A particle in a polyiamond of 41 triangles

·· ·· ·· ▲A ·· ·· ·· ·· ·· ·· ·· ··
·· ▼B ▲C ▼D ▲E ▼F ▲G ·· ·· ·· ·· ··
·· ▲H ▼I ▲J ▼K ▲L ▼M ▲N ▼O ▲P ·· ··
▲Q ▼R ▲S ▼T ▲U ▼V ▲W ▼X ▲Y ▼Z ▲a ▼b
▼c ▲d ▼e ▲f ▼g ▲h ▼i ▲j ▼k ▲l ▼m ··
·· ·· ·· ·· ·· ·· ·· ▼n ·· ▼o ·· ··

These equilateral triangles of side 1 are joined along their common edges. Bound the lowest eigenvalue λ₁ of the continuum −∇² with hard walls. Where is the particle?

Bounds are rounded outwards (lower ones down, upper ones up), and the tabulated levels μ are rounded down. Gaps come from the printed bounds.

The area is 41√3/4, so Faber–Krahn gives λ₁ ≥ 1.023. Along the three lattice directions, chord lengths ℓ are at most (6, 5, 4) in V; (5, 5, 4) in K, L and M; (6, 4, 4) in T, U and g. Each chord costs at least π²/ℓ², |∇ψ|² is 2/3 of the three squared derivatives' sum, and no triangle, listed or not, has a smaller Σ1/ℓ² than the first, so λ₁ ≥ (2π²/3)(1/36 + 1/25 + 1/16) ≥ 0.8571.

Crouzeix–Raviart functions are linear on each triangle and match only at edge midpoints. Their lowest level μ obeys μu = 16u − 4s, where s sums u over the other edges of an edge's two triangles. By Collatz–Wielandt, the largest s/u for any positive u on the 51 inner edges bounds μ from below:

edge | u | s | s/u ≤
AD | 20 | 33 + 40 = 73 | 3.650
BC | 20 | 33 + 41 = 74 | 3.700
CD | 33 | 20 + 20 + 41 + 40 = 121 | 3.667
CI | 41 | 20 + 33 + 35 + 61 = 149 | 3.635
DE | 40 | 20 + 33 + 33 + 62 = 148 | 3.700
EF | 33 | 40 + 62 + 20 = 122 | 3.697
EK | 62 | 40 + 33 + 75 + 80 = 228 | 3.678
FG | 20 | 33 + 41 = 74 | 3.700
GM | 41 | 20 + 72 + 58 = 150 | 3.659
HI | 35 | 41 + 27 + 61 = 129 | 3.686
HR | 27 | 35 + 21 + 42 = 98 | 3.630
IJ | 61 | 41 + 35 + 75 + 75 = 226 | 3.705
JK | 75 | 62 + 61 + 75 + 80 = 278 | 3.707
JT | 75 | 61 + 75 + 64 + 78 = 278 | 3.707
KL | 80 | 62 + 75 + 72 + 87 = 296 | 3.700
LM | 72 | 41 + 80 + 87 + 58 = 266 | 3.695
LV | 87 | 80 + 72 + 85 + 85 = 322 | 3.702
MN | 58 | 41 + 72 + 38 + 63 = 214 | 3.690
NO | 38 | 58 + 63 + 17 = 138 | 3.632
NX | 63 | 58 + 38 + 75 + 62 = 233 | 3.699
OP | 17 | 38 + 23 = 61 | 3.589
PZ | 23 | 17 + 43 + 25 = 85 | 3.696
QR | 21 | 27 + 8 + 42 = 77 | 3.667
Qc | 8 | 21 + 8 = 29 | 3.625
RS | 42 | 27 + 21 + 64 + 42 = 154 | 3.667
ST | 64 | 75 + 42 + 42 + 78 = 237 | 3.704
Se | 42 | 42 + 64 + 21 + 27 = 154 | 3.667
TU | 78 | 75 + 64 + 85 + 64 = 288 | 3.693
UV | 85 | 87 + 78 + 64 + 85 = 314 | 3.695
Ug | 64 | 78 + 85 + 35 + 38 = 236 | 3.688
VW | 85 | 87 + 85 + 75 + 67 = 314 | 3.695
WX | 75 | 63 + 85 + 67 + 62 = 277 | 3.694
Wi | 67 | 85 + 75 + 41 + 47 = 248 | 3.702
XY | 62 | 63 + 75 + 43 + 49 = 230 | 3.710
YZ | 43 | 23 + 62 + 49 + 25 = 159 | 3.698
Yk | 49 | 62 + 43 + 42 + 33 = 180 | 3.674
Za | 25 | 23 + 43 + 11 + 15 = 92 | 3.680
ab | 11 | 25 + 15 = 40 | 3.637
am | 15 | 25 + 11 + 17 = 53 | 3.534
cd | 8 | 8 + 21 = 29 | 3.625
de | 21 | 42 + 8 + 27 = 77 | 3.667
ef | 27 | 42 + 21 + 35 = 98 | 3.630
fg | 35 | 64 + 27 + 38 = 129 | 3.686
gh | 38 | 64 + 35 + 41 = 140 | 3.685
hi | 41 | 67 + 38 + 47 = 152 | 3.708
ij | 47 | 67 + 41 + 42 + 24 = 174 | 3.703
jk | 42 | 49 + 47 + 24 + 33 = 153 | 3.643
jn | 24 | 47 + 42 = 89 | 3.709
kl | 33 | 49 + 42 + 17 + 14 = 122 | 3.697
lm | 17 | 15 + 33 + 14 = 62 | 3.648
lo | 14 | 33 + 17 = 50 | 3.572

So μ ≥ 16 − 4×115/31 = 36/31, from XY. Liu's bound 1/λ₁ ≤ 1/μ + (0.1893h)² allows for what such functions miss on triangles of side h. With h = 1 it gives λ₁ ≥ 1.114. From above, take a continuous piecewise linear ψ with these values on the lattice with h = 1/2, where dots lie on the wall:

                 ·
               ·   ·
     ·   ·   ·   2   ·   ·   ·
       ·   2   5   6   6   4   ·
         ·   7  10  12  11   7   ·   ·   ·
       ·   6  12  15  16  14  10   6   3   ·
     ·   6  11  16  18  18  15  12   8   4   ·   ·   ·
   ·   4   9  13  16  18  17  14  11   7   3   1   ·
 ·   2   6   9  12  14  14  13  11   8   5   2   ·
   ·   2   4   6   7   8   8   7   6   4   2   ·
     ·   ·   ·   ·   ·   ·   ·   2   ·   1   ·
                               ·   ·   ·   ·
                                 ·       ·

With Σψ² = 5990 and Σψψ′ = 16424 over neighbouring pairs, λ₁ ≤ 32(17970 − 16424)/(17970 + 16424) ≤ 1.439. On finer meshes, the same two methods give:

h | edges | μ | lower | upper | gap/upper | time
1/2 | 225 | 1.3197 | 1.304 | 1.428 | 8.7% | 20 ms
1/4 | 942 | 1.3483 | 1.344 | 1.384 | 2.9% | 30 ms
1/8 | 3852 | 1.3582 | 1.357 | 1.371 | 1.0% | 0.1 s
1/16 | 15576 | 1.36166 | 1.3614 | 1.3659 | 0.33% | 1.7 s (also bounding λ₂ to λ₅)

Given λ₂ ≥ 2.53 from the last mesh, Lehmann–Goerisch with 3197 quartic functions narrows this to 1.363609 ≤ λ₁ ≤ 1.363627.

From the largest down, the probabilities in the best trial state, and in brackets those of the Crouzeix–Raviart eigenvector at h = 1 (both uncertified), are V 9.9% (9.3%), L 8.6% (8.0%), U 8.2% (7.3%), T 7.5% (6.6%), W 7.2% (7.3%), K 7.0% (6.7%), J 6.9% (6.3%), X 5.2% (5.5%), M 3.9% (4.2%), S 3.6% (3.0%), g 3.2% (2.8%), i 3.2% (3.5%) and the other 29 together 25.6% (29.5%).